Bounds on ground-state properties from bounds on energies

Example 1: As₂ at 1.84 Å (singlet), in 6-31G

As₂, with its nuclei 1.84 Å apart along z. Its nuclei are fixed at these points, in Å:
As1 0 0 −0.92
As2 0 0 0.92
We keep 10 electrons in 26 localized RHF/6-31G orbitals, and freeze 56 core electrons. Filled in Hartree–Fock: 1 = sp(As1), 2 = σ(As1–As2), 3 = πx(As1–As2), 4 = πy(As1–As2), 5 = sp(As2). Empty: 6 = σ*(As1–As2), 7 = πx*(As1–As2), 8 = πy*(As1–As2). Outer (empty, and beyond the valence shells): 9–17 = s, px, py, pz, dxy, dyz, dz², dxz, dx²−y² on As1; 18–26 = s, px, py, pz, dxy, dyz, dz², dxz, dx²−y² on As2.

H is the Hamiltonian in these orbitals, defined by its integrals rounded to doubles, and E₀ is its lowest singlet energy, in this finite basis and not the continuum. Energies are in millihartree, measured from the Hartree–Fock energy, rounded to −4467.62926 hartree. Hartree–Fock means the solution that our iterations reach, which need not be the lowest. Bounds are proved, rounding errors included, and other numbers are only computed. The bounds are rounded outwards, and the windows between them come from the printed numbers. A solve can stop short of its optimum, usually by under 0.1 millihartree, so two solves of the same program can differ slightly.

A lower bound L comes from a semidefinite program that writes H − L as a sum of squares, plus terms that vanish at this electron number and spin. The P, Q and G conditions supply the squares O†O in which O is a sum of terms a_p a_q (P), of terms a†_p a†_q (Q), or of terms a†_p a_q and a constant (G). The T2′ condition supplies (C + u)†(C + u) + (C + v)(C + v)†, whose three-body parts cancel. Here C is a sum of cubic terms a†_p a_q a_r, and u and v are sums of single annihilators. We use the doublet part of T2′, in which C has spin ½ and is a sum of terms E_pq a_r, where E_pq = a†_p↑ a_q↑ + a†_p↓ a_q↓. The dual program minimizes the energy over one- and two-electron density matrices that give the vanishing terms a zero mean and no allowed square a negative one. No real state need have these relaxed density matrices.

An upper bound comes from a trial state, for which we try two or more choices of orbitals and starting point, suggested by a rough solve with T2′, and keep the most promising. Apart from the bound, we compute the state's second-order perturbation correction, from a random sample of its terms if there are too many to sum. After the rough solve, each solve starts near the trial state's density matrices or from an earlier solution, so a relaxed value that hardly affects the lower bound can stay too close to the trial state's.

A selected-CI trial state of about 500,000 determinants in natural orbitals gives E₀ ≤ −124.82, and second-order perturbation theory would lower its energy by 0.05. P, Q and G give E₀ ≥ −154.71, so the window between the bounds is 29.89 wide. Adding T2′ gives E₀ ≥ −126.03, a window of 1.21.

To bound the mean of an observable A, let E(λ) be the lowest singlet energy of H + λ(A − m), where m is the trial state's mean, rounded. Every lowest singlet of H has E(λ) ≤ E₀ + λ(⟨A⟩ − m), and E₀ ≤ U = −124.82. So a lower bound L on E(λ) gives ⟨A⟩ ≥ m − (U − L)/λ if λ > 0, and ⟨A⟩ ≤ m + (U − L)/|λ| if λ < 0.

If the window is W at λ = 0 and L falls by χλ²/2, the best |λ| is √(2W/χ), which bounds ⟨A⟩ to within √(2Wχ). We estimate χ as 2σ²/Δ, where σ² is the squared norm of (A − m)ψ and Δ is its mean excitation energy, both within the determinants of the trial state ψ. Each solve also gives the relaxed mean of A, and so that of H itself, which is L − λ(relaxed mean of A − m). At the best λ this equals U. So we raise |λ| if it lies below U, and lower |λ| if it lies above. For each sign we stop when it is near U, when the relaxed mean of A is nearly at the end of its range, or after four tries.

Observable 1 is the probability n↑n↓ that πx*(As1–As2) holds two electrons. Its mean is 0.000 in Hartree–Fock and m = 0.025 in the trial state. The relaxed density matrices give 0.035 with P, Q and G, and 0.026 with T2′. Here σ² = 0.024 and Δ = 610, so χ ≈ 7.9×10⁻⁵.

With P, Q and G, W ≈ 30, so we start at |λ| = 870 and expect ±0.069.
λ | relaxed mean of A | E(λ) ≥ | ⟨A⟩ | relaxed mean of H − U
870 | 0.003 | −168.17 | ≥ m − 43.35/870 ≥ −0.025 | −24
2200 | 0.001 | −199.34 | ≥ m − 74.52/2200 ≥ −0.009 | −22
−870 | 0.981 | −658.99 | ≤ m + 534.17/870 ≤ 0.639 | 298
−230 | 0.137 | −166.14 | ≤ m + 41.32/230 ≤ 0.205 | −16
−320 | 0.326 | −182.80 | ≤ m + 57.98/320 ≤ 0.207 | 38
−270 | 0.187 | −171.60 | ≤ m + 46.78/270 ≤ 0.199 | −3
So −0.009 ≤ ⟨A⟩ ≤ 0.199. The lower end is no news, as A ≥ 0 in any state.

With T2′, W ≈ 1.2, so we start at |λ| = 170 and expect ±0.014.
λ | relaxed mean of A | E(λ) ≥ | ⟨A⟩ | relaxed mean of H − U
170 | 0.0135 | −127.12 | ≥ m − 2.30/170 ≥ 0.011 | −0.3
200 | 0.0124 | −127.48 | ≥ m − 2.66/200 ≥ 0.011 | −0.1
−170 | 0.0600 | −128.50 | ≤ m + 3.68/170 ≤ 0.047 | 2.3
−95 | 0.039 | −126.72 | ≤ m + 1.90/95 ≤ 0.045 | −0.6
−120 | 0.045 | −127.15 | ≤ m + 2.33/120 ≤ 0.045 | 0.1
So 0.011 ≤ ⟨A⟩ ≤ 0.045.

Observable 2 is the number of electrons in the outer orbitals. Its mean is 0.000 in Hartree–Fock and m = 0.047 in the trial state. The relaxed density matrices give 0.083 with P, Q and G, and 0.049 with T2′. Here σ² = 0.075 and Δ = 1600, so χ ≈ 9.4×10⁻⁵.

With P, Q and G, W ≈ 30, so we start at |λ| = 800 and expect ±0.075.
λ | relaxed mean of A | E(λ) ≥ | ⟨A⟩ | relaxed mean of H − U
800 | 0.020 | −160.52 | ≥ m − 35.70/800 ≥ 0.002 | −14
1100 | 0.014 | −169.53 | ≥ m − 44.71/1100 ≥ 0.006 | −8
1300 | 0.012 | −176.28 | ≥ m − 51.46/1300 ≥ 0.007 | −6
1500 | 0.010 | −183.43 | ≥ m − 58.61/1500 ≥ 0.007 | −3
−800 | 7.013 | −2286.12 | ≤ m + 2161.30/800 ≤ 2.749 | 3412
−80 | 0.107 | −158.50 | ≤ m + 33.68/80 ≤ 0.468 | −29
−210 | 0.188 | −170.68 | ≤ m + 45.86/210 ≤ 0.266 | −16
−270 | 0.282 | −181.49 | ≤ m + 56.67/270 ≤ 0.257 | 7
So 0.007 ≤ ⟨A⟩ ≤ 0.257.

With T2′, W ≈ 1.2, so we start at |λ| = 160 and expect ±0.015.
λ | relaxed mean of A | E(λ) ≥ | ⟨A⟩ | relaxed mean of H − U
160 | 0.0335 | −127.12 | ≥ m − 2.30/160 ≥ 0.032 | −0.1
−160 | 0.0825 | −128.56 | ≤ m + 3.74/160 ≤ 0.071 | 1.9
−94 | 0.064 | −126.86 | ≤ m + 2.04/94 ≤ 0.069 | −0.4
−110 | 0.068 | −127.16 | ≤ m + 2.34/110 ≤ 0.069 | 0.0
So 0.032 ≤ ⟨A⟩ ≤ 0.069.

Observable 3 is the bond order, half the occupation of πy(As1–As2) minus half that of πy*(As1–As2). Its mean is 1.000 in Hartree–Fock and m = 0.920 in the trial state. The relaxed density matrices give 0.903 with P, Q and G, and 0.917 with T2′. Here σ² = 0.11 and Δ = 730, so χ ≈ 3.0×10⁻⁴.

With P, Q and G, W ≈ 30, so we start at |λ| = 450 and expect ±0.13.
λ | relaxed mean of A | E(λ) ≥ | ⟨A⟩ | relaxed mean of H − U
450 | −0.914 | −609.41 | ≥ m − 484.59/450 ≥ −0.157 | 341
110 | 0.777 | −161.63 | ≥ m − 36.81/110 ≥ 0.585 | −21
170 | 0.433 | −178.02 | ≥ m − 53.20/170 ≥ 0.607 | 30
150 | 0.611 | −170.17 | ≥ m − 45.35/150 ≥ 0.617 | 1
−450 | 0.971 | −168.13 | ≤ m + 43.31/450 ≤ 1.017 | −20
−850 | 0.983 | −191.24 | ≤ m + 66.42/850 ≤ 0.999 | −13
−1200 | 0.988 | −214.14 | ≤ m + 89.32/1200 ≤ 0.995 | −8
−1400 | 0.989 | −227.83 | ≤ m + 103.01/1400 ≤ 0.994 | −6
So 0.617 ≤ ⟨A⟩ ≤ 0.994.

With T2′, W ≈ 1.2, so we start at |λ| = 89 and expect ±0.027.
λ | relaxed mean of A | E(λ) ≥ | ⟨A⟩ | relaxed mean of H − U
89 | 0.848 | −128.74 | ≥ m − 3.92/89 ≥ 0.875 | 2.5
48 | 0.890 | −126.76 | ≥ m − 1.94/48 ≥ 0.879 | −0.5
59 | 0.882 | −127.13 | ≥ m − 2.31/59 ≥ 0.880 | −0.1
−89 | 0.942 | −126.99 | ≤ m + 2.17/89 ≤ 0.945 | −0.2
So 0.880 ≤ ⟨A⟩ ≤ 0.945.

Observable 4 is the ionic weight, the sum of n↑n↓ over the orbitals (σ(As1–As2) ± σ*(As1–As2))/√2, which lie mostly at the bond's two ends. Its mean is 0.500 in Hartree–Fock and m = 0.476 in the trial state. The relaxed density matrices give 0.462 with P, Q and G, and 0.476 with T2′. Here σ² = 0.25 and Δ = 1800, so χ ≈ 2.8×10⁻⁴.

With P, Q and G, W ≈ 30, so we start at |λ| = 460 and expect ±0.13.
λ | relaxed mean of A | E(λ) ≥ | ⟨A⟩ | relaxed mean of H − U
460 | 0.306 | −202.63 | ≥ m − 77.81/460 ≥ 0.306 | 0
−460 | 0.698 | −207.07 | ≤ m + 82.25/460 ≤ 0.655 | 20
−350 | 0.633 | −186.74 | ≤ m + 61.92/350 ≤ 0.653 | −7
−390 | 0.651 | −193.34 | ≤ m + 68.52/390 ≤ 0.652 | 0
So 0.306 ≤ ⟨A⟩ ≤ 0.652.

With T2′, W ≈ 1.2, so we start at |λ| = 93 and expect ±0.026.
λ | relaxed mean of A | E(λ) ≥ | ⟨A⟩ | relaxed mean of H − U
93 | 0.446 | −127.44 | ≥ m − 2.62/93 ≥ 0.447 | 0.2
−93 | 0.507 | −127.46 | ≤ m + 2.64/93 ≤ 0.505 | 0.2
So 0.447 ≤ ⟨A⟩ ≤ 0.505.

Observable 5 is the number of electrons in the orbitals that Hartree–Fock leaves empty. Its mean is 0.000 in Hartree–Fock and m = 0.235 in the trial state. The relaxed density matrices give 0.313 with P, Q and G, and 0.244 with T2′. Here σ² = 0.46 and Δ = 1100, so χ ≈ 8.4×10⁻⁴.

With P, Q and G, W ≈ 30, so we start at |λ| = 270 and expect ±0.22.
λ | relaxed mean of A | E(λ) ≥ | ⟨A⟩ | relaxed mean of H − U
270 | 0.117 | −167.60 | ≥ m − 42.78/270 ≥ 0.076 | −11
350 | 0.096 | −177.91 | ≥ m − 53.09/350 ≥ 0.083 | −4
−270 | 3.943 | −546.38 | ≤ m + 421.56/270 ≤ 1.797 | 580
−52 | 0.438 | −161.69 | ≤ m + 36.87/52 ≤ 0.945 | −26
−100 | 0.692 | −176.50 | ≤ m + 51.68/100 ≤ 0.752 | −6
−120 | 0.932 | −187.62 | ≤ m + 62.80/120 ≤ 0.759 | 21
So 0.083 ≤ ⟨A⟩ ≤ 0.752.

With T2′, W ≈ 1.2, so we start at |λ| = 53 and expect ±0.045.
λ | relaxed mean of A | E(λ) ≥ | ⟨A⟩ | relaxed mean of H − U
53 | 0.189 | −127.13 | ≥ m − 2.31/53 ≥ 0.191 | 0.1
−53 | 0.342 | −128.79 | ≤ m + 3.97/53 ≤ 0.310 | 1.7
−33 | 0.297 | −127.13 | ≤ m + 2.31/33 ≤ 0.305 | −0.3
−37 | 0.304 | −127.39 | ≤ m + 2.57/37 ≤ 0.305 | 0.0
So 0.191 ≤ ⟨A⟩ ≤ 0.305.

Observable 6 is the kinetic energy of the electrons that aren't frozen, in hartree. Its mean is 21.507 in Hartree–Fock and m = 21.761 in the trial state. The relaxed density matrices give 21.760 with P, Q and G, and 21.766 with T2′. Here σ² = 26 and Δ = 1300, so χ ≈ 0.040.

With P, Q and G, W ≈ 30, so we start at |λ| = 39 and expect ±1.5.
λ | relaxed mean of A | E(λ) ≥ | ⟨A⟩ | relaxed mean of H − U
39 | 19.348 | −202.54 | ≥ m − 77.72/39 ≥ 19.768 | 16
31 | 19.822 | −185.14 | ≥ m − 60.32/31 ≥ 19.815 | 0
−39 | 24.403 | −205.46 | ≤ m + 80.64/39 ≤ 23.829 | 22
−29 | 23.705 | −182.56 | ≤ m + 57.74/29 ≤ 23.753 | −1
So 19.815 ≤ ⟨A⟩ ≤ 23.753.

With T2′, W ≈ 1.2, so we start at |λ| = 7.7 and expect ±0.31.
λ | relaxed mean of A | E(λ) ≥ | ⟨A⟩ | relaxed mean of H − U
7.7 | 21.269 | −127.91 | ≥ m − 3.09/7.7 ≥ 21.359 | 0.7
6.0 | 21.377 | −127.17 | ≥ m − 2.35/6.0 ≥ 21.369 | 0.0
−7.7 | 22.271 | −128.00 | ≤ m + 3.18/7.7 ≤ 22.174 | 0.7
−5.9 | 22.152 | −127.19 | ≤ m + 2.37/5.9 ≤ 22.163 | −0.1
So 21.369 ≤ ⟨A⟩ ≤ 22.163.

Example 2: the molecule CH₄ClP (SMILES PCCl) with the three bonds at P each 24° out of plane, in STO-3G

The definitions and methods carry over from above, with every symbol now referring to this example.

The molecule CH₄ClP (SMILES PCCl), with the three bonds at P each 24° out of plane. Its nuclei are fixed at these points, in Å:
P −0.508 1.462 0
C −0.727 −0.385 0
Cl 0.819 −1.278 0
H4 0.318 1.743 −1.084
H5 0.318 1.743 1.084
H6 −1.283 −0.689 0.889
H7 −1.283 −0.689 −0.889
We keep 20 electrons in 16 localized RHF/STO-3G orbitals, and freeze 22 core electrons. Filled in Hartree–Fock: 1 = sp(P), 2 = σ(P–C), 3 = σ(P–H4), 4 = σ(P–H5), 5 = σ(C–Cl), 6 = σ(C–H6), 7 = σ(C–H7), 8 = s(Cl), 9 = pz(Cl), 10 = p(Cl). Empty: 11 = σ*(P–C), 12 = σ*(P–H4), 13 = σ*(P–H5), 14 = σ*(C–Cl), 15 = σ*(C–H6), 16 = σ*(C–H7).

Energies are in millihartree, measured from the Hartree–Fock energy, rounded to −831.21133 hartree.

A selected-CI trial state of about 1 million determinants in localized orbitals gives E₀ ≤ −133.12, and second-order perturbation theory would lower its energy by less than 0.01. P, Q and G give E₀ ≥ −170.64, so the window between the bounds is 37.52 wide. Adding T2′ gives E₀ ≥ −133.86, a window of 0.74.

Every lowest singlet of H has E(λ) ≤ E₀ + λ(⟨A⟩ − m), and E₀ ≤ U = −133.12.

Observable 1 is the number of electrons in the orbitals that Hartree–Fock leaves empty. Its mean is 0.000 in Hartree–Fock and m = 0.179 in the trial state. The relaxed density matrices give 0.239 with P, Q and G, and 0.182 with T2′. Here σ² = 0.35 and Δ = 1500, so χ ≈ 4.7×10⁻⁴.

With P, Q and G, W ≈ 38, so we start at |λ| = 400 and expect ±0.19.
λ | relaxed mean of A | E(λ) ≥ | ⟨A⟩ | relaxed mean of H − U
400 | 0.095 | −182.41 | ≥ m − 49.29/400 ≥ 0.055 | −16
540 | 0.075 | −195.63 | ≥ m − 62.51/540 ≥ 0.063 | −6
−400 | 2.858 | −485.05 | ≤ m + 351.93/400 ≤ 1.059 | 720
−77 | 0.310 | −177.77 | ≤ m + 44.65/77 ≤ 0.759 | −35
−160 | 0.446 | −193.63 | ≤ m + 60.51/160 ≤ 0.558 | −18
−190 | 0.528 | −202.80 | ≤ m + 69.68/190 ≤ 0.546 | −3
So 0.063 ≤ ⟨A⟩ ≤ 0.546.

With T2′, W ≈ 0.74, so we start at |λ| = 56 and expect ±0.026.
λ | relaxed mean of A | E(λ) ≥ | ⟨A⟩ | relaxed mean of H − U
56 | 0.155 | −134.46 | ≥ m − 1.34/56 ≥ 0.155 | 0.00
−56 | 0.218 | −134.98 | ≤ m + 1.86/56 ≤ 0.213 | 0.32
−46 | 0.211 | −134.63 | ≤ m + 1.51/46 ≤ 0.212 | −0.04
So 0.155 ≤ ⟨A⟩ ≤ 0.212.

Observable 2 is the occupation of σ(C–Cl). Its mean is 2.000 in Hartree–Fock and m = 1.971 in the trial state. The relaxed density matrices give 1.964 with P, Q and G, and 1.970 with T2′. Here σ² = 0.048 and Δ = 1400, so χ ≈ 6.9×10⁻⁵.

With P, Q and G, W ≈ 38, so we start at |λ| = 1000 and expect ±0.072.
λ | relaxed mean of A | E(λ) ≥ | ⟨A⟩ | relaxed mean of H − U
1000 | 0.174 | −872.50 | ≥ m − 739.38/1000 ≥ 1.231 | 1058
160 | 1.945 | −173.01 | ≥ m − 39.89/160 ≥ 1.721 | −36
390 | 1.846 | −187.13 | ≥ m − 54.01/390 ≥ 1.832 | −5
−1000 | 1.991 | −182.13 | ≤ m + 49.01/1000 ≤ 2.021 | −29
−2200 | 1.997 | −210.36 | ≤ m + 77.24/2200 ≤ 2.007 | −20
−3500 | 1.998 | −244.83 | ≤ m + 111.71/3500 ≤ 2.003 | −17
So 1.832 ≤ ⟨A⟩ ≤ 2.003. The upper end is no news, as A ≤ 2 in any state.

With T2′, W ≈ 0.74, so we start at |λ| = 150 and expect ±0.010.
λ | relaxed mean of A | E(λ) ≥ | ⟨A⟩ | relaxed mean of H − U
150 | 1.9539 | −135.03 | ≥ m − 1.91/150 ≥ 1.958 | 0.66
110 | 1.9596 | −134.46 | ≥ m − 1.34/110 ≥ 1.958 | −0.09
−150 | 1.9791 | −134.49 | ≤ m + 1.37/150 ≤ 1.981 | −0.16
−170 | 1.9799 | −134.66 | ≤ m + 1.54/170 ≤ 1.981 | −0.03
So 1.958 ≤ ⟨A⟩ ≤ 1.981.

Observable 3 is the ionic weight, the sum of n↑n↓ over the orbitals (σ(P–C) ± σ*(P–C))/√2, which lie mostly at the bond's two ends. Its mean is 0.500 in Hartree–Fock and m = 0.413 in the trial state. The relaxed density matrices give 0.401 with P, Q and G, and 0.412 with T2′. Here σ² = 0.25 and Δ = 1400, so χ ≈ 3.6×10⁻⁴.

With P, Q and G, W ≈ 38, so we start at |λ| = 460 and expect ±0.17.
λ | relaxed mean of A | E(λ) ≥ | ⟨A⟩ | relaxed mean of H − U
460 | 0.257 | −211.94 | ≥ m − 78.82/460 ≥ 0.241 | −7
−460 | 0.674 | −227.38 | ≤ m + 94.26/460 ≤ 0.618 | 26
−350 | 0.600 | −203.28 | ≤ m + 70.16/350 ≤ 0.614 | −5
So 0.241 ≤ ⟨A⟩ ≤ 0.614.

With T2′, W ≈ 0.74, so we start at |λ| = 64 and expect ±0.023.
λ | relaxed mean of A | E(λ) ≥ | ⟨A⟩ | relaxed mean of H − U
64 | 0.389 | −134.65 | ≥ m − 1.53/64 ≥ 0.389 | 0.01
−64 | 0.436 | −134.57 | ≤ m + 1.45/64 ≤ 0.436 | 0.02
So 0.389 ≤ ⟨A⟩ ≤ 0.436.

Observable 4 is the dipole moment along x, in atomic units, with the nuclei and any core included. Its mean is −0.469 in Hartree–Fock and m = −0.365 in the trial state. The relaxed density matrices give −0.381 with P, Q and G, and −0.366 with T2′. Here σ² = 5.8 and Δ = 710, so χ ≈ 0.016.

With P, Q and G, W ≈ 38, so we start at |λ| = 69 and expect ±1.1.
λ | relaxed mean of A | E(λ) ≥ | ⟨A⟩ | relaxed mean of H − U
69 | −1.515 | −211.11 | ≥ m − 77.99/69 ≥ −1.496 | 1
−69 | 0.794 | −209.84 | ≤ m + 76.72/69 ≤ 0.747 | 3
So −1.496 ≤ ⟨A⟩ ≤ 0.747.

With T2′, W ≈ 0.74, so we start at |λ| = 9.6 and expect ±0.15.
λ | relaxed mean of A | E(λ) ≥ | ⟨A⟩ | relaxed mean of H − U
9.6 | −0.527 | −134.64 | ≥ m − 1.52/9.6 ≥ −0.524 | 0.04
−9.6 | −0.204 | −134.63 | ≤ m + 1.51/9.6 ≤ −0.207 | 0.04
So −0.524 ≤ ⟨A⟩ ≤ −0.207.

Observable 5 is the net charge of P, from intrinsic atomic orbitals (built on a minimal ANO-RCC basis), with any outer orbital counted on its own atom. Its mean is 0.347 in Hartree–Fock and m = 0.329 in the trial state. The relaxed density matrices give 0.341 with P, Q and G, and 0.329 with T2′. Here σ² = 1.1 and Δ = 890, so χ ≈ 0.0025.

With P, Q and G, W ≈ 38, so we start at |λ| = 170 and expect ±0.44.
λ | relaxed mean of A | E(λ) ≥ | ⟨A⟩ | relaxed mean of H − U
170 | −0.097 | −205.77 | ≥ m − 72.65/170 ≥ −0.099 | 0
−170 | 0.772 | −209.45 | ≤ m + 76.33/170 ≤ 0.778 | −1
So −0.099 ≤ ⟨A⟩ ≤ 0.778.

With T2′, W ≈ 0.74, so we start at |λ| = 24 and expect ±0.061.
λ | relaxed mean of A | E(λ) ≥ | ⟨A⟩ | relaxed mean of H − U
24 | 0.267 | −134.60 | ≥ m − 1.48/24 ≥ 0.267 | 0.01
−24 | 0.391 | −134.60 | ≤ m + 1.48/24 ≤ 0.391 | 0.01
So 0.267 ≤ ⟨A⟩ ≤ 0.391.

Example 3: hydrogen sulfide with its H2–S–H3 angle at 105°, in def2-SVP

The definitions and methods carry over from above, with every symbol now referring to this example.

Hydrogen sulfide (H₂S, SMILES S), with its H2–S–H3 angle set to 105°. Its nuclei are fixed at these points, in Å:
S 0 0 0.09
H2 0 −1.053 −0.718
H3 0 1.053 −0.718
We keep 8 electrons in 23 localized RHF/def2-SVP orbitals, and freeze 10 core electrons. Filled in Hartree–Fock: 1 = sp(S), 2 = px(S), 3 = σ(S–H2), 4 = σ(S–H3). Empty: 5 = σ*(S–H2), 6 = σ*(S–H3). Outer (empty, and beyond the valence shells): 7–15 = s, px, py, pz, dxy, dyz, dz², dxz, dx²−y² on S; 16–19 = s, px, py, pz on H2; 20–23 = s, px, py, pz on H3.

Energies are in millihartree, measured from the Hartree–Fock energy, rounded to −398.56349 hartree.

A selected-CI trial state of about 1 million determinants in natural orbitals gives E₀ ≤ −167.90, and second-order perturbation theory would lower its energy by 0.02. P, Q and G give E₀ ≥ −206.77, so the window between the bounds is 38.87 wide. Adding T2′ gives E₀ ≥ −168.83, a window of 0.93.

Every lowest singlet of H has E(λ) ≤ E₀ + λ(⟨A⟩ − m), and E₀ ≤ U = −167.90.

Observable 1 is the net charge of S, from intrinsic atomic orbitals (built on a minimal ANO-RCC basis), with any outer orbital counted on its own atom. Its mean is −0.152 in Hartree–Fock and m = −0.138 in the trial state. The relaxed density matrices give −0.135 with P, Q and G, and −0.137 with T2′. Here σ² = 0.82 and Δ = 830, so χ ≈ 0.0020.

With P, Q and G, W ≈ 39, so we start at |λ| = 200 and expect ±0.39.
λ | relaxed mean of A | E(λ) ≥ | ⟨A⟩ | relaxed mean of H − U
200 | −0.584 | −251.89 | ≥ m − 83.99/200 ≥ −0.558 | 5
−200 | 0.349 | −255.43 | ≤ m + 87.53/200 ≤ 0.300 | 10
−180 | 0.300 | −246.19 | ≤ m + 78.29/180 ≤ 0.297 | 1
So −0.558 ≤ ⟨A⟩ ≤ 0.297.

With T2′, W ≈ 0.93, so we start at |λ| = 30 and expect ±0.061.
λ | relaxed mean of A | E(λ) ≥ | ⟨A⟩ | relaxed mean of H − U
30 | −0.209 | −169.88 | ≥ m − 1.98/30 ≥ −0.204 | 0.15
−30 | −0.065 | −169.93 | ≤ m + 2.03/30 ≤ −0.070 | 0.16
So −0.204 ≤ ⟨A⟩ ≤ −0.070.

Observable 2 is the bond order, half the occupation of σ(S–H3) minus half that of σ*(S–H3). Its mean is 1.000 in Hartree–Fock and m = 0.964 in the trial state. The relaxed density matrices give 0.955 with P, Q and G, and 0.963 with T2′. Here σ² = 0.045 and Δ = 1800, so χ ≈ 5.0×10⁻⁵.

With P, Q and G, W ≈ 39, so we start at |λ| = 1200 and expect ±0.062.
λ | relaxed mean of A | E(λ) ≥ | ⟨A⟩ | relaxed mean of H − U
1200 | −0.855 | −1344.01 | ≥ m − 1176.11/1200 ≥ −0.017 | 1007
200 | 0.926 | −210.97 | ≥ m − 43.07/200 ≥ 0.748 | −35
430 | 0.725 | −234.04 | ≥ m − 66.14/430 ≥ 0.810 | 37
370 | 0.835 | −223.40 | ≥ m − 55.50/370 ≥ 0.814 | −8
−1200 | 0.985 | −220.87 | ≤ m + 52.97/1200 ≤ 1.009 | −28
−2300 | 0.991 | −248.02 | ≤ m + 80.12/2300 ≤ 0.999 | −18
−3200 | 0.994 | −273.69 | ≤ m + 105.79/3200 ≤ 0.998 | −10
−3900 | 0.995 | −294.83 | ≤ m + 126.93/3900 ≤ 0.997 | −6
So 0.814 ≤ ⟨A⟩ ≤ 0.997.

With T2′, W ≈ 0.93, so we start at |λ| = 190 and expect ±0.0096.
λ | relaxed mean of A | E(λ) ≥ | ⟨A⟩ | relaxed mean of H − U
190 | 0.9426 | −170.61 | ≥ m − 2.71/190 ≥ 0.949 | 1.36
120 | 0.9527 | −169.49 | ≥ m − 1.59/120 ≥ 0.950 | −0.23
130 | 0.9516 | −169.60 | ≥ m − 1.70/130 ≥ 0.950 | −0.09
−190 | 0.9726 | −169.68 | ≤ m + 1.78/190 ≤ 0.974 | −0.15
So 0.950 ≤ ⟨A⟩ ≤ 0.974.

Observable 3 is the number of electrons in the outer orbitals. Its mean is 0.000 in Hartree–Fock and m = 0.098 in the trial state. The relaxed density matrices give 0.129 with P, Q and G, and 0.100 with T2′. Here σ² = 0.17 and Δ = 2400, so χ ≈ 1.4×10⁻⁴.

With P, Q and G, W ≈ 39, so we start at |λ| = 750 and expect ±0.10.
λ | relaxed mean of A | E(λ) ≥ | ⟨A⟩ | relaxed mean of H − U
750 | 0.051 | −219.84 | ≥ m − 51.94/750 ≥ 0.028 | −17
1000 | 0.041 | −232.91 | ≥ m − 65.01/1000 ≥ 0.032 | −8
1100 | 0.038 | −238.77 | ≥ m − 70.87/1100 ≥ 0.033 | −5
−750 | 3.296 | −799.81 | ≤ m + 631.91/750 ≤ 0.941 | 1767
−91 | 0.151 | −210.54 | ≤ m + 42.64/91 ≤ 0.567 | −38
−250 | 0.212 | −223.29 | ≤ m + 55.39/250 ≤ 0.320 | −27
−320 | 0.256 | −232.64 | ≤ m + 64.74/320 ≤ 0.301 | −14
So 0.033 ≤ ⟨A⟩ ≤ 0.301.

With T2′, W ≈ 0.93, so we start at |λ| = 120 and expect ±0.016.
λ | relaxed mean of A | E(λ) ≥ | ⟨A⟩ | relaxed mean of H − U
120 | 0.0832 | −169.67 | ≥ m − 1.77/120 ≥ 0.083 | 0.01
−120 | 0.1223 | −170.31 | ≤ m + 2.41/120 ≤ 0.119 | 0.51
−95 | 0.1169 | −169.77 | ≤ m + 1.87/95 ≤ 0.118 | −0.07
So 0.083 ≤ ⟨A⟩ ≤ 0.118.

Observable 4 is the kinetic energy of the electrons that aren't frozen, in hartree. Its mean is 13.428 in Hartree–Fock and m = 13.669 in the trial state. The relaxed density matrices give 13.741 with P, Q and G, and 13.673 with T2′. Here σ² = 24 and Δ = 1400, so χ ≈ 0.034.

With P, Q and G, W ≈ 39, so we start at |λ| = 48 and expect ±1.6.
λ | relaxed mean of A | E(λ) ≥ | ⟨A⟩ | relaxed mean of H − U
48 | 12.062 | −244.61 | ≥ m − 76.71/48 ≥ 12.070 | 0
−48 | 15.668 | −255.47 | ≤ m + 87.57/48 ≤ 15.494 | 8
So 12.070 ≤ ⟨A⟩ ≤ 15.494.

With T2′, W ≈ 0.93, so we start at |λ| = 7.4 and expect ±0.25.
λ | relaxed mean of A | E(λ) ≥ | ⟨A⟩ | relaxed mean of H − U
7.4 | 13.398 | −169.82 | ≥ m − 1.92/7.4 ≥ 13.409 | 0.09
−7.4 | 13.954 | −169.89 | ≤ m + 1.99/7.4 ≤ 13.938 | 0.12
So 13.409 ≤ ⟨A⟩ ≤ 13.938.

Observable 5 is the ionic weight, the sum of n↑n↓ over the orbitals (σ(S–H3) ± σ*(S–H3))/√2, which lie mostly at the bond's two ends. Its mean is 0.500 in Hartree–Fock and m = 0.418 in the trial state. The relaxed density matrices give 0.403 with P, Q and G, and 0.418 with T2′. Here σ² = 0.24 and Δ = 1500, so χ ≈ 3.2×10⁻⁴.

With P, Q and G, W ≈ 39, so we start at |λ| = 490 and expect ±0.16.
λ | relaxed mean of A | E(λ) ≥ | ⟨A⟩ | relaxed mean of H − U
490 | 0.247 | −255.76 | ≥ m − 87.86/490 ≥ 0.238 | −4
−490 | 0.876 | −276.75 | ≤ m + 108.85/490 ≤ 0.641 | 116
−230 | 0.544 | −219.18 | ≤ m + 51.28/230 ≤ 0.641 | −22
−310 | 0.586 | −230.89 | ≤ m + 62.99/310 ≤ 0.622 | −11
−340 | 0.604 | −236.19 | ≤ m + 68.29/340 ≤ 0.619 | −5
So 0.238 ≤ ⟨A⟩ ≤ 0.619.

With T2′, W ≈ 0.93, so we start at |λ| = 76 and expect ±0.024.
λ | relaxed mean of A | E(λ) ≥ | ⟨A⟩ | relaxed mean of H − U
76 | 0.390 | −169.94 | ≥ m − 2.04/76 ≥ 0.391 | 0.09
−76 | 0.447 | −169.89 | ≤ m + 1.99/76 ≤ 0.445 | 0.21
So 0.391 ≤ ⟨A⟩ ≤ 0.445.

Observable 6 is the number of electrons in the orbitals that Hartree–Fock leaves empty. Its mean is 0.000 in Hartree–Fock and m = 0.162 in the trial state. The relaxed density matrices give 0.216 with P, Q and G, and 0.165 with T2′. Here σ² = 0.32 and Δ = 2100, so χ ≈ 3.0×10⁻⁴.

With P, Q and G, W ≈ 39, so we start at |λ| = 510 and expect ±0.15.
λ | relaxed mean of A | E(λ) ≥ | ⟨A⟩ | relaxed mean of H − U
510 | 0.086 | −220.81 | ≥ m − 52.91/510 ≥ 0.058 | −14
660 | 0.072 | −233.34 | ≥ m − 65.44/660 ≥ 0.062 | −6
−510 | 3.648 | −884.55 | ≤ m + 716.65/510 ≤ 1.568 | 1061
−81 | 0.274 | −213.28 | ≤ m + 45.38/81 ≤ 0.723 | −36
−190 | 0.488 | −233.98 | ≤ m + 66.08/190 ≤ 0.510 | −4
So 0.062 ≤ ⟨A⟩ ≤ 0.510.

With T2′, W ≈ 0.93, so we start at |λ| = 79 and expect ±0.024.
λ | relaxed mean of A | E(λ) ≥ | ⟨A⟩ | relaxed mean of H − U
79 | 0.139 | −169.66 | ≥ m − 1.76/79 ≥ 0.139 | 0.06
−79 | 0.201 | −170.43 | ≤ m + 2.53/79 ≤ 0.195 | 0.55
−60 | 0.192 | −169.77 | ≤ m + 1.87/60 ≤ 0.194 | −0.07
So 0.139 ≤ ⟨A⟩ ≤ 0.194.

Example 4: the molecule CH₂LiN (SMILES [Li][N]=C) with its N–C bond stretched to 2.10 Å, in the valence orbitals of 6-31G

The definitions and methods carry over from above, with every symbol now referring to this example.

The molecule CH₂LiN (SMILES [Li][N]=C), with its N–C bond stretched from 1.24 to 2.10 Å. Its nuclei are fixed at these points, in Å:
Li 0 0 2.403
N 0 0 0.721
C 0 0 −1.379
H4 0 −0.926 −1.988
H5 0 0.926 −1.988
We keep 12 electrons in 14 localized RHF/6-31G valence orbitals, freeze 6 core electrons and leave out everything beyond the span of the intrinsic atomic orbitals (built on a minimal ANO-RCC basis, with the valence p shell on Li). Filled in Hartree–Fock: 1 = σ(Li–N), 2 = py(N), 3 = px(N), 4 = σ(N–C), 5 = σ(C–H4), 6 = σ(C–H5). Empty: 7 = sp(Li), 8 = py(Li), 9 = px(Li), 10 = σ*(Li–N), 11 = σ*(N–C), 12 = px(C), 13 = σ*(C–H4), 14 = σ*(C–H5).

Energies are in millihartree, measured from the Hartree–Fock energy, rounded to −100.58444 hartree.

A selected-CI trial state of about 200,000 determinants in natural orbitals gives E₀ ≤ −226.84, and second-order perturbation theory would lower its energy by less than 0.01. P, Q and G give E₀ ≥ −275.59, so the window between the bounds is 48.75 wide. Adding T2′ gives E₀ ≥ −231.18, a window of 4.34.

Every lowest singlet of H has E(λ) ≤ E₀ + λ(⟨A⟩ − m), and E₀ ≤ U = −226.84.

Observable 1 is the number of electrons in the orbitals that Hartree–Fock leaves empty. Its mean is 0.000 in Hartree–Fock and m = 1.144 in the trial state. The relaxed density matrices give 1.216 with P, Q and G, and 1.159 with T2′. Here σ² = 0.97 and Δ = 640, so χ ≈ 0.0030.

With P, Q and G, W ≈ 49, so we start at |λ| = 180 and expect ±0.54.
λ | relaxed mean of A | E(λ) ≥ | ⟨A⟩ | relaxed mean of H − U
180 | 0.331 | −360.98 | ≥ m − 134.14/180 ≥ 0.398 | 12
−180 | 3.474 | −501.93 | ≤ m + 275.09/180 ≤ 2.673 | 144
−85 | 2.589 | −328.12 | ≤ m + 101.28/85 ≤ 2.336 | 22
−70 | 2.343 | −308.19 | ≤ m + 81.35/70 ≤ 2.307 | 3
So 0.398 ≤ ⟨A⟩ ≤ 2.307.

With T2′, W ≈ 4.3, so we start at |λ| = 54 and expect ±0.16.
λ | relaxed mean of A | E(λ) ≥ | ⟨A⟩ | relaxed mean of H − U
54 | 0.770 | −240.90 | ≥ m − 14.06/54 ≥ 0.883 | 6.1
33 | 0.922 | −234.60 | ≥ m − 7.76/33 ≥ 0.908 | −0.4
−54 | 1.769 | −243.53 | ≤ m + 16.69/54 ≤ 1.454 | 17.1
−22 | 1.320 | −233.30 | ≤ m + 6.46/22 ≤ 1.438 | −2.6
−30 | 1.383 | −234.95 | ≤ m + 8.11/30 ≤ 1.415 | −0.9
−34 | 1.412 | −235.95 | ≤ m + 9.11/34 ≤ 1.412 | 0.0
So 0.908 ≤ ⟨A⟩ ≤ 1.412.

Observable 2 is the net charge of C, from intrinsic atomic orbitals (built on a minimal ANO-RCC basis, with the valence p shell on Li), with any outer orbital counted on its own atom. Its mean is −0.045 in Hartree–Fock and m = −0.167 in the trial state. The relaxed density matrices give −0.148 with P, Q and G, and −0.160 with T2′. Here σ² = 0.96 and Δ = 980, so χ ≈ 0.0020.

With P, Q and G, W ≈ 49, so we start at |λ| = 220 and expect ±0.44.
λ | relaxed mean of A | E(λ) ≥ | ⟨A⟩ | relaxed mean of H − U
220 | −0.652 | −327.20 | ≥ m − 100.36/220 ≥ −0.624 | 6
−220 | 0.400 | −338.46 | ≤ m + 111.62/220 ≤ 0.341 | 13
−190 | 0.320 | −322.67 | ≤ m + 95.83/190 ≤ 0.338 | −3
So −0.624 ≤ ⟨A⟩ ≤ 0.338.

With T2′, W ≈ 4.3, so we start at |λ| = 66 and expect ±0.13.
λ | relaxed mean of A | E(λ) ≥ | ⟨A⟩ | relaxed mean of H − U
66 | −0.310 | −235.67 | ≥ m − 8.83/66 ≥ −0.301 | 0.6
−66 | −0.006 | −236.68 | ≤ m + 9.84/66 ≤ −0.017 | 0.8
So −0.301 ≤ ⟨A⟩ ≤ −0.017.

Observable 3 is the bond order, half the occupation of σ(N–C) minus half that of σ*(N–C). Its mean is 1.000 in Hartree–Fock and m = 0.654 in the trial state. The relaxed density matrices give 0.645 with P, Q and G, and 0.646 with T2′. Here σ² = 0.25 and Δ = 660, so χ ≈ 7.6×10⁻⁴.

With P, Q and G, W ≈ 49, so we start at |λ| = 360 and expect ±0.27.
λ | relaxed mean of A | E(λ) ≥ | ⟨A⟩ | relaxed mean of H − U
360 | −0.249 | −407.23 | ≥ m − 180.39/360 ≥ 0.152 | 145
170 | 0.399 | −296.27 | ≥ m − 69.43/170 ≥ 0.245 | −26
220 | 0.271 | −311.98 | ≥ m − 85.14/220 ≥ 0.267 | −1
−360 | 0.886 | −325.38 | ≤ m + 98.54/360 ≤ 0.928 | −15
−440 | 0.907 | −344.85 | ≤ m + 118.01/440 ≤ 0.923 | −7
So 0.267 ≤ ⟨A⟩ ≤ 0.923.

With T2′, W ≈ 4.3, so we start at |λ| = 110 and expect ±0.081.
λ | relaxed mean of A | E(λ) ≥ | ⟨A⟩ | relaxed mean of H − U
110 | 0.513 | −239.17 | ≥ m − 12.33/110 ≥ 0.541 | 3.2
81 | 0.551 | −235.64 | ≥ m − 8.80/81 ≥ 0.545 | −0.5
−110 | 0.753 | −236.44 | ≤ m + 9.60/110 ≤ 0.742 | 1.3
−95 | 0.740 | −235.05 | ≤ m + 8.21/95 ≤ 0.741 | 0.0
So 0.545 ≤ ⟨A⟩ ≤ 0.741.

Observable 4 is the ionic weight, the sum of n↑n↓ over the orbitals (σ(N–C) ± σ*(N–C))/√2, which lie mostly at the bond's two ends. Its mean is 0.500 in Hartree–Fock and m = 0.535 in the trial state. The relaxed density matrices give 0.542 with P, Q and G, and 0.531 with T2′. Here σ² = 0.25 and Δ = 760, so χ ≈ 6.6×10⁻⁴.

With P, Q and G, W ≈ 49, so we start at |λ| = 390 and expect ±0.25.
λ | relaxed mean of A | E(λ) ≥ | ⟨A⟩ | relaxed mean of H − U
390 | 0.111 | −374.59 | ≥ m − 147.75/390 ≥ 0.156 | 18
330 | 0.140 | −349.99 | ≥ m − 123.15/330 ≥ 0.161 | 7
−390 | 1.852 | −487.57 | ≤ m + 260.73/390 ≤ 1.204 | 253
−140 | 0.746 | −290.37 | ≤ m + 63.53/140 ≤ 0.989 | −34
−210 | 0.963 | −311.42 | ≤ m + 84.58/210 ≤ 0.938 | 5
So 0.161 ≤ ⟨A⟩ ≤ 0.938.

With T2′, W ≈ 4.3, so we start at |λ| = 110 and expect ±0.075.
λ | relaxed mean of A | E(λ) ≥ | ⟨A⟩ | relaxed mean of H − U
110 | 0.424 | −237.54 | ≥ m − 10.70/110 ≥ 0.437 | 1.5
93 | 0.440 | −235.80 | ≥ m − 8.96/93 ≥ 0.438 | −0.1
−110 | 0.649 | −237.14 | ≤ m + 10.30/110 ≤ 0.629 | 2.2
−87 | 0.623 | −234.83 | ≤ m + 7.99/87 ≤ 0.627 | −0.3
So 0.438 ≤ ⟨A⟩ ≤ 0.627.

Observable 5 is the product S·S′ of the spins in the orbitals (σ(N–C) ± σ*(N–C))/√2, which lie mostly at the bond's two ends. Its mean is −0.375 in Hartree–Fock and m = −0.302 in the trial state. The relaxed density matrices give −0.324 with P, Q and G, and −0.300 with T2′. Here σ² = 0.15 and Δ = 760, so χ ≈ 3.9×10⁻⁴.

With P, Q and G, W ≈ 49, so we start at |λ| = 500 and expect ±0.20.
λ | relaxed mean of A | E(λ) ≥ | ⟨A⟩ | relaxed mean of H − U
500 | −0.610 | −372.82 | ≥ m − 145.98/500 ≥ −0.594 | 8
−500 | 0.099 | −378.73 | ≤ m + 151.89/500 ≤ 0.002 | 49
−340 | −0.013 | −323.37 | ≤ m + 96.53/340 ≤ −0.018 | 2
So −0.594 ≤ ⟨A⟩ ≤ −0.018.

With T2′, W ≈ 4.3, so we start at |λ| = 150 and expect ±0.058.
λ | relaxed mean of A | E(λ) ≥ | ⟨A⟩ | relaxed mean of H − U
150 | −0.388 | −237.59 | ≥ m − 10.75/150 ≥ −0.374 | 2.2
120 | −0.371 | −235.27 | ≥ m − 8.43/120 ≥ −0.373 | −0.2
−150 | −0.207 | −238.43 | ≤ m + 11.59/150 ≤ −0.224 | 2.7
−120 | −0.226 | −235.87 | ≤ m + 9.03/120 ≤ −0.226 | 0.1
So −0.373 ≤ ⟨A⟩ ≤ −0.226.